Is the CCSD density matrix that of any state? PH₂⁻ with H1–P–H2 at 150°, (8e, 6o)

The model geometry is C2v, with these bond lengths in Å: each P–H 1.45. Angle: H1–P–H2 91°. From there the angle H1–P–H2 is set to 150°. H is the Coulomb Hamiltonian of 8 electrons in the 6 natural orbitals of a ¹A₁ CASSCF/cc-pVDZ solution, with 5 inner orbitals (3 a₁, 1 b₁, 1 b₂) kept full. This finite model is defined by its integrals in double precision, and its lower bounds say nothing about the continuum.

Orbitals (C2v labels; main atomic weights):
1 (a₁): on P; P 3s 70%, P 3p 20%
2 (b₁): P 3pπ
3 (b₂): σ(P–H); H 1s 54%, P 3p 45%
4 (a₁): σ(P–H); P 3p 53%, H 1s 41%
5 (a₁): σ*(P–H); H 1s 51%, P 3p 26%
6 (b₂): σ*(P–H); P 3p 55%, H 1s 45%

The determinant Φ with occupations |222200⟩ lies at −341.7706 hartree. E is H's lowest singlet eigenvalue, in millihartree (mEh) from there, and −E will be called the correlation energy. Which positivity conditions do the CCSD moments break, and does that take the CCSD energy below E?

Energy bounds are rounded outwards (lower ones down, upper ones up), and the Hartree–Fock, MP2, CCSD and CCSD(T) energies towards E. The bounds' gaps, and the percentages that follow, come from the printed numbers.

⟨H⟩ is linear in the one- and two-electron density matrices (the moments), so its minimum under conditions that every state obeys is a lower bound, here certified in interval arithmetic. The minimizing moments are called the optimum. With annihilators a, occupations n = a†a and their total N, ⟨B†B⟩ ≥ 0 for any linear combination B of monomials aa (D), a†a† (Q) or a†a (G). For aaa (T1) or a†aa (T2), the three-electron terms cancel in ⟨B†B + BB†⟩ ≥ 0. The moments are spin-invariant, and obey the sum rules ⟨X(N − 8)⟩ = ⟨XS_z⟩ = 0 for X = 1 or a†a.

Full CI (37 ¹A₁ functions) gives a state Ψ with the leading weights |222200⟩ 0.961, |221111⟩ 0.012, |222020⟩ 0.012, |220220⟩ 0.0083, |220202⟩ 0.0022, |202220⟩ 0.0019. Ψ proves E ≤ −39.493 and is numerically exact, so a lower bound's gap to that is its own slack. MP2, CCSD (iterated from the CISD amplitudes) and CCSD(T) are floating-point values for the same H, on the restricted Hartree–Fock solution that Φ relaxes to. Its HOMO–LUMO gap is 0.47 hartree. In mEh from Φ, it lies at −0.169, MP2 at −24.901, CCSD at −39.267 and CCSD(T) at −39.425.

The CCSD moments are symmetrized matrix elements between its left (Λ) and right states. They obey the sum rules and give its energy, but since the two states differ, squares need not be positive. Like the optima, they are uncertified. In this selection, n with no arrow counts both spins, and S is an orbital's spin.
rounded mean of | Ψ | CCSD | DQG+T1+T2 | DQG
n₁ | 1.998 | 1.998 | 1.998 | 1.996
n₂ | 1.996 | 1.996 | 1.996 | 1.995
n₃ | 1.965 | 1.966 | 1.965 | 1.966
n₄ | 1.962 | 1.962 | 1.962 | 1.959
n₅ | 0.058 | 0.057 | 0.058 | 0.061
n₆ | 0.021 | 0.021 | 0.021 | 0.023
a†₅↑a†₅↓a₄↓a₄↑ | −0.106 | −0.107 | −0.106 | −0.114
a†₅↑a†₅↓a₃↓a₃↑ | −0.089 | −0.088 | −0.089 | −0.087
a†₆↑a†₆↓a₃↓a₃↑ | −0.048 | −0.048 | −0.048 | −0.055
S₃·S₄ | −0.009 | −0.009 | −0.009 | −0.009
S₅·S₆ | −0.009 | −0.009 | −0.009 | −0.008

An eigenvalue is the least value of a condition's mean square over B with coefficients of norm 1. For the CCSD moments:
condition | eigenvalue | its operator B
D | −0.00003 | 0.99 a₆↓a₆↑ + …
Q | −0.00002 | 0.70 a†₃↑a†₄↓ − 0.70 a†₃↓a†₄↑ + …
G | −0.00004 | 0.69 a†₄↑a₆↑ − 0.69 a†₄↓a₆↓ + 0.15 a†₃↑a₅↑ − 0.15 a†₃↓a₅↓ + …
T1 | −0.00004 | 0.99 a₆↓a₆↑a₁↑ + …
T2 | −0.00014 | 0.38 n₅↓a₅↑ + 0.38 n₆↓a₅↑ + 0.33 a†₃↓a₆↑a₄↓ + 0.31 n₆↑a₅↑ + 0.29 a†₃↑a₆↑a₄↑ + …

CCSD violates Q, for example on orbitals 3, 4 [σ(P–H)] and 5, 6 [σ*(P–H)]. Take B₁ = a†₅↑a†₆↓, B₂ = a†₅↓a†₆↑ and B₃ = a†₃↑a†₄↓.
rounded mean of | Ψ | CCSD
B₁†B₁ = (1−n₅↑)(1−n₆↓) = 1 − n₅↑ − n₆↓ + n₅↑n₆↓ | 0.967178 | 0.967550
B₂†B₂ = (1−n₅↓)(1−n₆↑) = 1 − n₅↓ − n₆↑ + n₅↓n₆↑ | 0.967178 | 0.967550
B₃†B₃ = (1−n₃↑)(1−n₄↓) = 1 − n₃↑ − n₄↓ + n₃↑n₄↓ | 0.006313 | 0.006132
B₁†B₂ = a₆↓a₅↑a†₅↓a†₆↑ = a†₅↓a†₆↑a₆↓a₅↑ | −0.005868 | −0.005930
B₁†B₃ = a₆↓a₅↑a†₃↑a†₄↓ = a†₃↑a†₄↓a₆↓a₅↑ | −0.058365 | −0.058196
B₂†B₃ = a₆↑a₅↓a†₃↑a†₄↓ = a†₃↑a†₄↓a₆↑a₅↓ | 0.050981 | 0.050926
For B = 6B₁ − 5B₂ + 97B₃, the last column gives ⟨B†B⟩ = 36×0.967550 + 25×0.967550 + 9409×0.006132 + 60×0.005930 − 1164×0.058196 − 970×0.050926 = −0.066026, against 1.360525 in Ψ.

CCSD violates G, for example on orbitals 3, 4 [σ(P–H)] and 5, 6 [σ*(P–H)]. Take B₁ = a†₆↑a₄↓, B₂ = a†₅↑a₃↓ and B₃ = a†₄↑a₆↓.
rounded mean of | Ψ | CCSD
B₁†B₁ = n₄↓(1−n₆↑) = n₄↓ − n₄↓n₆↑ | 0.974263 | 0.974288
B₂†B₂ = n₃↓(1−n₅↑) = n₃↓ − n₃↓n₅↑ | 0.965029 | 0.965467
B₃†B₃ = (1−n₄↑)n₆↓ = n₆↓ − n₄↑n₆↓ | 0.003660 | 0.003534
B₁†B₂ = a†₄↓a₆↑a†₅↑a₃↓ = −a†₄↓a†₅↑a₆↑a₃↓ | 0.006062 | 0.006092
B₁†B₃ = a†₄↓a₆↑a†₄↑a₆↓ = −a†₄↑a†₄↓a₆↓a₆↑ | 0.028642 | 0.029336
B₂†B₃ = a†₃↓a₅↑a†₄↑a₆↓ = a†₃↓a†₄↑a₆↓a₅↑ | 0.050981 | 0.050926
For B = 3B₁ + 5B₂ − 94B₃, the last column gives ⟨B†B⟩ = 9×0.974288 + 25×0.965467 + 8836×0.003534 + 30×0.006092 − 564×0.029336 − 940×0.050926 = −0.101493, against 1.339484 in Ψ.

CCSD violates T2, for example on orbitals 1 [on P], 3, 4 [σ(P–H)] and 5, 6 [σ*(P–H)]. Take B₁ = a†₆↓a₄↑a₁↑, B₂ = a†₅↓a₃↑a₁↑, B₃ = a†₄↓a₆↑a₄↑ and B₄ = a†₄↓a₆↑a₁↑, with {B₂†, B₃} = 0 (braces are anticommutators).
rounded mean of | Ψ | CCSD
{B₁†, B₁} = n₁↑n₄↑(1−n₆↓) + (1−n₁↑)(1−n₄↑)n₆↓ = n₆↓ + n₁↑n₄↑ − n₁↑n₆↓ − n₄↑n₆↓ | 0.973775 | 0.973836
{B₂†, B₂} = n₁↑n₃↑(1−n₅↓) + (1−n₁↑)(1−n₃↑)n₅↓ | 0.964414 | 0.964836
{B₃†, B₃} = n₄↑(1−n₄↓)n₆↑ + (1−n₄↑)n₄↓(1−n₆↑) | 0.005334 | 0.005371
{B₄†, B₄} = n₁↑(1−n₄↓)n₆↑ + (1−n₁↑)n₄↓(1−n₆↑) | 0.003689 | 0.003564
{B₁†, B₂} = −[n₁↑ + (1−n₁↑)]a†₄↑a†₅↓a₆↓a₃↑ = −a†₄↑a†₅↓a₆↓a₃↑ | 0.006062 | 0.006092
{B₁†, B₃} = [n₄↑ + (1−n₄↑)]a†₁↑a†₄↓a₆↓a₆↑ = a†₁↑a†₄↓a₆↓a₆↑ | 0.004316 | 0.004410
{B₁†, B₄} = −[n₁↑ + (1−n₁↑)]a†₄↑a†₄↓a₆↓a₆↑ = −a†₄↑a†₄↓a₆↓a₆↑ | 0.028642 | 0.029336
{B₂†, B₄} = [n₁↑ + (1−n₁↑)]a†₃↑a†₄↓a₆↑a₅↓ = a†₃↑a†₄↓a₆↑a₅↓ | 0.050981 | 0.050926
{B₃†, B₄} = [(1−n₄↓)n₆↑ − n₄↓(1−n₆↑)]a†₄↑a₁↑ = −(n₄↓ − n₆↑)a†₄↑a₁↑ | 0.000492 | 0.000495
For B = 3B₁ + 5B₂ + 6B₃ − 95B₄, the last column gives ⟨B†B + BB†⟩ = 9×0.973836 + 25×0.964836 + 36×0.005371 + 9025×0.003564 + 30×0.006092 + 36×0.004410 − 570×0.029336 − 950×0.050926 − 1140×0.000495 = −0.080120, against 1.378040 in Ψ.

The lower bounds L are:
conditions | L | gap over −E | seconds
DQ | −60.246 | 53% | 0.04
DQG | −41.020 | 3.9% | 0.07
DQG+T1 | −40.211 | 1.8% | 0.1
DQG+T1+T2 | −39.503 | 0.025% | 0.4
Each comes with an identity ⟨H⟩ − L = a sum of squares, which holds for any moments that obey the sum rules. Split by condition, the certificates found give, in mEh:
certificate | moments | D | Q | G | T1 | T2 | rounding | ⟨H⟩ − L
DQ | Ψ | 4.991 | 15.761 | – | – | – | 0.001 | 20.753
DQ | CCSD | 5.044 | 15.935 | – | – | – | 0.000 | 20.979
DQG | Ψ | 0.128 | 0.452 | 0.946 | – | – | 0.001 | 1.527
DQG | CCSD | 0.159 | 0.489 | 1.104 | – | – | 0.001 | 1.753
DQG+T1 | Ψ | 0.000 | 0.189 | 0.304 | 0.225 | – | 0.000 | 0.718
DQG+T1 | CCSD | 0.000 | 0.227 | 0.426 | 0.291 | – | 0.000 | 0.944
DQG+T1+T2 | Ψ | 0.000 | 0.001 | 0.000 | 0.000 | 0.007 | 0.002 | 0.010
DQG+T1+T2 | CCSD | 0.000 | 0.016 | 0.000 | 0.000 | 0.219 | 0.001 | 0.236

CCSD is at least 0.226 mEh above E (about 0.57% of −E), although no state has its moments. CCSD(T) is at least 0.068 mEh above E (about 0.17% of −E). MP2 is at least 14.592 mEh above E (about 37% of −E).